Two bosons on a ring with a well

Two bosons (ħ = m = 1) move in the continuum on a ring of circumference 16, with −8 ≤ x ≤ 8, in the potential v(x) = −χ[−0.25, 0.25], where χ is 1 on its interval and 0 elsewhere. They have the Rydberg-dressed repulsion w(r) = 1/[1 + (r/2)⁶] along the chord r = (16/π)|sin(πΔx/16)|. E is the lowest level without flux. What does a flux Φ of half a quantum do?

Bounds, including those on w and one-particle levels, are rounded outwards (lower ones down, upper ones up). Tabulated gaps come from the printed numbers.

The lowest one-particle levels are:
Φ | orbital | free wavenumber | energy to first order in v | certified at least
0 | 1 | 0 | 0 − 0.031 | −0.108
0 | 2, 3 | ±(1/8)π | 0.077 − 0.031 ± 0.031 | 0.033, 0.076
0 | 4, 5 | ±(1/4)π | 0.308 − 0.031 ± 0.030 | 0.255, 0.307
0 | 6, 7 | ±(3/8)π | 0.694 − 0.031 ± 0.029 | 0.639, 0.692
½ | 1, 2 | ±(1/16)π | 0.019 − 0.031 ± 0.031 | −0.108, 0.019
Dropping w gives E ≥ −2 × 0.108 = −0.216, and w ≥ w(16/π) ≥ 0.003 raises that to −0.213.

A preliminary trial state gives E ≤ −0.06. Bazley's inequality w ≥ P[P(w + c)⁻¹P]⁻¹P − c holds for any projection P and shift c > 0. If P keeps the orbital products with energy under the cutoff −0.06 + c, all others stay at or above −0.06, and a finite matrix gives the bound. For the orbitals (1,1) alone, ⟨w⟩ ≈ 0.697 would become 1/2.295 − 0.1 ≈ 0.336 at c = 0.1. The cutoff 0.04 keeps (1,1), (1,2) and (1,3), where 1/(w + 0.1) ≈ [[2.295, −1.646, 0], [−1.646, 8.018, 0], [0, 0, 5.593]]. From unrounded entries and orbital energies, H becomes [[0.195, 0.105, 0], [0.105, −0.028, 0], [0, 0, 0.048]], which gives −0.070. The best trial state's main configurations in the first eight orbitals have these uncertified weights.
orbitals | energy | in that matrix's lowest state | in the best trial state
(1,2) | −0.108 + 0.033 = −0.075 | 0.8642 | 0.8385
(1,1) | −2 × 0.108 = −0.216 | 0.1358 | 0.1167
(3,3) | 2 × 0.076 = 0.152 | left out | 0.0213
(2,2) | 2 × 0.033 = 0.066 | left out | 0.0155
(1,4) | −0.108 + 0.255 = 0.147 | left out | 0.0064
(3,5) | 0.076 + 0.307 = 0.383 | left out | 0.0008
(1,6) | −0.108 + 0.639 = 0.531 | left out | 0.0003
all others | – | under 0.0005 | 0.0005

Rayleigh–Ritz gives upper bounds, and gaps are relative to w's effect, 0.154.
c | cutoff | states | lower | upper | gap | time
0.1 | 0.04 | 3 | −0.070 | −0.024 | 30% | 30 ms
0.3 | 0.24 | 8 | −0.0635 | −0.0608 | 1.8% | 30 ms
1 | 0.94 | 22 | −0.06250 | −0.06195 | 0.36% | 40 ms
3 | 2.94 | 65 | −0.06230 | −0.06217 | 0.084% | 40 ms
10 | 9.94 | 213 | −0.062283 | −0.062221 | 0.040% | 90 ms
30 | 29.94 | 624 | −0.062283 | −0.062221 | 0.040% | 0.48 s
So −0.062283 ≤ E ≤ −0.062221. Even without w, the enclosures of the orbital energies would leave a gap of 0.00012. The trial state has ⟨w⟩ ≈ 0.0186 and largest natural occupations 1.281, 0.674, 0.044, under 0.001.

The same method encloses the other state.
state | bound without w | main orbitals and weight | lower | upper | minus E
lowest level at Φ = ½ | −0.216 | (1,2), 89% | −0.053365 | −0.053300 | [0.008856, 0.008983]
The flux raises the ground state by between 0.008856 and 0.008983.

Other repulsions give:
w | ground state at Φ = 0 | at Φ = ½ | shift
0.1/[1 + (r/2)⁶] | [−0.15198, −0.15186] | [−0.14753, −0.14742] | [0.00433, 0.00456]
0.25/[1 + (r/2)⁶] | [−0.09702, −0.09694] | [−0.07126, −0.07119] | [0.02568, 0.02583]
0.5/[1 + (r/2)⁶] | [−0.07549, −0.07542] | [−0.06318, −0.06310] | [0.01224, 0.01239]
1.5/[1 + (r/2)⁶] | [−0.05435, −0.05428] | [−0.04634, −0.04626] | [0.00794, 0.00809]